Do 5dσ and 6gσ cross in SiF²²⁺?

An electron in ℝ³ has H = −½Δ − 14/r_A − 9/r_B in atomic units, with A and B fixed R apart. In ξ = (r_A+r_B)/R and η = (r_B−r_A)/R, the level 5dσ has axial angular momentum m = 0, 2 nodes in ξ and 2 nodes in η, and 6gσ has m = 0, one node in ξ and 4 nodes in η (the names are those of the united atom). Are their energies E(R) ever equal?

Bounds are rounded outwards (lower ones down, upper ones up). The column "apart by at least" and the percentage come from the printed bounds.

5dσ starts from charge 23's 5d as −529/50 − 10.16R². 3sσ, 4pσ and 5dσ never cross, so at large R they end at −98/9 (n = 3 on A), −49/8 (n = 4 on A) and −9/2 (n = 3 on B), 5dσ with parabolic numbers n₁ = 2, n₂ = 0. There it is about −9/2 − 14/R + 14/R².
6gσ starts from charge 23's 6g as −529/72 − 0.8906R². 2sσ, 3pσ, 4dσ, 5fσ and 6gσ never cross, so at large R they end at −49/2 (n = 2 on A), −98/9 (n = 3 on A), −81/8 (n = 2 on B), −49/8 (n = 4 on A) and −9/2 (n = 3 on B), 6gσ with parabolic numbers n₁ = 1, n₂ = 1. There it is about −9/2 − 14/R.
These series put 5dσ lower at small R and 6gσ lower at large R.

With E = −2p²/R², 2r_Ar_B(H−E) is the sum of X = −∂(ξ²−1)∂ + p²(ξ²−1) − 23Rξ on ξ > 1 and Y = −∂(1−η²)∂ + p²(1−η²) − 5Rη on |η| < 1. 5dσ pairs X's third eigenvalue α with Y's third β, and 6gσ the second with the fifth. As α + β grows with p and vanishes at the level, a level is above a trial energy exactly when its α + β > 0 there. On Laguerre and Legendre series, X and Y are diagonal plus a sum of squares. Dropping the squares beyond a cut gives exact floors under α and β, and zeroing the coefficients beyond it gives ceilings.
At R = 1.3 and p = 2.9, 5dσ has α ≤ −12.8 and β ≤ 10.7, so α + β ≤ −2.1; 6gσ has α ≥ −23.9 and β ≥ 24.5, so α + β ≥ 0.6. So 5dσ < −2(2.9/1.3)² < 6gσ.
At R = 2 and p = 4.4, 5dσ has α ≥ −15 and β ≥ 16, so α + β ≥ 1; 6gσ has α ≤ −31.3 and β ≤ 30.7, so α + β ≤ −0.6. So 6gσ < −2(4.4/2)² < 5dσ.
Hence they cross between 1.3 and 2. At 2, cuts at N Laguerre and L Legendre terms give:
N | L | 6gσ | 5dσ | apart by at least | time
4 | 6 | [−10.6, −9.4] | [−9.4, −9.3] | overlap | 10 ms
4 | 8 | [−10.03, −9.86] | [−9.36, −9.31] | 0.5 | 10 ms
5 | 10 | [−9.881, −9.878] | [−9.330, −9.329] | 0.548 | 10 ms

Bisecting [1.3, 2], with cuts that enclose each level to 1/30 of their difference before rounding:
R | 5dσ | 6gσ | lower | N, L (each the larger of the two levels')
1.6 | [−10.07, −10.06] | [−9.94, −9.93] | 5dσ | 5, 9
1.8 | [−9.70, −9.68] | [−9.96, −9.94] | 6gσ | 5, 10
1.7 | [−9.873, −9.871] | [−9.955, −9.953] | 6gσ | 5, 10
1.65 | [−9.968, −9.967] | [−9.949, −9.947] | 5dσ | 5, 10
1.68 | [−9.911, −9.909] | [−9.953, −9.952] | 6gσ | 5, 10
1.66 | [−9.9481, −9.9480] | [−9.9497, −9.9495] | 6gσ | 5, 11
1.655 | [−9.9578, −9.9577] | [−9.9488, −9.9487] | 5dσ | 5, 11
A crossing lies in [1.655, 1.66], a range of 0.30%. The product RE falls as R grows, by the virial theorem, so the energy there is between 1.66×(−9.9481)/1.655 ≥ −9.979 and 1.655×(−9.9577)/1.66 ≤ −9.927, using long cuts for 5dσ's floor at 1.66 and its ceiling at 1.655.

There, uncertified, 5dσ has kinetic energy 6.75, ⟨ξ⟩ = 1.71 and ⟨η⟩ = −0.53 in its eigenfunctions of X and Y, and 6gσ has 10.22, 1.52 and −0.09, so the slopes differ by 3.47/1.66 ≈ 2.1. Both have m = 0, yet the non-crossing rule fails, because α is a further conserved quantity: about −13.4 for 5dσ and −27.4 for 6gσ.

Since RE falls, on a stretch [x, y] the difference 5dσ − 6gσ is at least (y × 5dσ's floor at y − x × 6gσ's ceiling at x)/y:
on [3.51, 4], (3.51×8.48 − 4×7.33)/4 ≥ 0.111;
on [3.02, 3.51], (3.02×9 − 3.51×7.64)/3.51 ≥ 0.103;
on [2.63, 3.02], (2.63×9.39 − 3.02×8.04)/3.02 ≥ 0.137;
on [2.34, 2.63], (2.34×9.64 − 2.63×8.44)/2.63 ≥ 0.137;
on [2.14, 2.34], (2.14×9.79 − 2.34×8.81)/2.34 ≥ 0.143;
on [2, 2.14], (2×9.87 − 2.14×9.11)/2.14 ≥ 0.114.
That excludes a crossing from 2 to 4.